Grand potential of free fermions on the square lattice with axial second neighbours at T = 1

The infinite square lattice with axial second neighbours has a site at each integer (r₁,r₂). Sites that differ by (1,0) or (0,1) share a bond of type 1, and those that differ by (2,0) share a bond of type 2. Spinless fermions hop with the one-particle matrix h, whose elements are −1 on type 1 and −2 on type 2, with site energies 1 measured from the chemical potential. With Boltzmann's constant 1, bound W = 1/2 − T ln 2 − Ω, where Ω is the grand potential per site.

Bounds are rounded outwards (lower ones down, upper ones up), and the gaps between them come from the printed numbers.

Over h's eigenvalues ε, Ω = ⟨ε⟩/2 − T⟨ln 2cosh(ε/2T)⟩. So W is the mean of g(x) = ln cosh((1/2)√x) over the spectrum of x = h². As a sum of T ln(1 + x/ν²) over Matsubara frequencies ν, g has derivatives of alternating sign. The largest absolute row sum of h is 9, so x ≤ 81.

Summing the squares in a row of hᵏ gives the diagonal of h²ᵏ.
h²: 2×2² + 5×1² = 13; h⁴: 13² + 8×4² + 2×3² + 8×2² + 2×1² = 349; h⁶: 2×51² + 2×36² + 25² + 2×24² + 10×12² + 4×9² + 2×8² + 10×6² + 6×3² + 4×1² = 11881.

For k = 0, 1, …, the moments mₖ = ⟨xᵏ⟩ begin 1, 13, 349, 11881, 451949, 18291193, 769956529, 33305657685. The means of (81 − x)xᵏ begin 68, 704, 16388, 510412, 18316676, 711630104.

A Gauss, Radau or Lobatto rule replaces the spectrum by a few weighted nodes with the same moments up to order K, fixing none, one or both ends of x's range as nodes. The others are the roots of a polynomial that is orthogonal under the weight which vanishes at those ends. The rule integrates a Hermite interpolant of g, whose remainder has one sign, so rules with a node at 0 give lower bounds and the others upper bounds.
K = 1: Lobatto gives (68/81) g(0) + (13/81) g(81), so W ≥ 0.610.
   Gauss gives g(13), so W ≤ 1.137.
K = 2: Radau gives (180/349) g(0) + (169/349) g(349/13), so W ≥ 0.921.
   Radau gives 0.9625 g(176/17) + (45/1201) g(81) ≈ 0.919 + 0.143, so W ≤ 1.062.
K = 3: Lobatto gives 0.4661 g(0) + 0.52394 g(4097/176) + 0.009920 g(81) ≈ 0 + 0.9050 + 0.0378, so W ≥ 0.942.
   Gauss, from the roots of 5x² − 204x + 907, gives 0.7415 g((102 − √5869)/5) + 0.2585 g((102 + √5869)/5) ≈ 0.396 + 0.594, so W ≤ 0.990.
K = 4: Radau, from the roots of 8163x² − 432217x + 4143010, gives 0.3314 g(0) + 0.50330 g(12.569) + 0.1653 g(40.38) ≈ 0 + 0.5576 + 0.4109, so W ≥ 0.968.
   Radau, from the roots of 38673x² − 1448179x + 5672719, gives 0.7045 g(4.445) + 0.2931 g(33.00) + 0.002416 g(81) ≈ 0.335 + 0.640 + 0.009, so W ≤ 0.984.
K = 5: Lobatto, from the roots of x² − 49.91332x + 436.8857, gives 0.3096 g(0) + 0.501170 g(11.3203) + 0.188608 g(38.5930) + 0.0005881 g(81) ≈ 0 + 0.51276 + 0.45549 + 0.00224, so W ≥ 0.9704.
   Gauss, from the roots of 343269x³ − 22577481x² + 353821478x − 798517334, gives 0.5586 g(2.704) + 0.3256 g(19.95) + 0.115824 g(43.1181) ≈ 0.1707 + 0.5052 + 0.3002, so W ≤ 0.9761.

Gaps are relative to the last row's midpoint, W ≈ 0.974, and some odd K are skipped.
K | W ≥ | W ≤ | gap/W
6 | 0.9732 | 0.9754 | 0.23%
7 | 0.97354 | 0.97430 | 0.078%
8 | 0.97391 | 0.97421 | 0.031%
10 | 0.974005 | 0.974049 | 0.0045%
12 | 0.9740194 | 0.9740260 | 0.00068%
14 | 0.9740214 | 0.9740226 | 0.00012%
15 | 0.97402159 | 0.97402201 | 4.3×10⁻⁵%
These rules and 20 exact moments took 0.09 s. The high-temperature series begins 13/8 − 349/192 + 11881/2880 − 7683133/645120 ≈ −7.977, with growing terms. At K = 8, knowing only x ≤ 162 gives W ≤ 0.97425, and having no ceiling W ≤ 0.97430, which multiply the gap by 1.1 and 1.3.

The derivatives of ½√x tanh(√x/2T) and of √x alternate too. At K = 15, the first gives the energy −0.8898957 ≤ ⟨H − μN⟩ ≤ −0.8898903 per site, hence for the entropy s = (⟨H − μN⟩ − Ω)/T, 0.2772730 ≤ s ≤ 0.2772789. The second gives −1.034 ≤ Ω ≤ −1.013 at T = 0.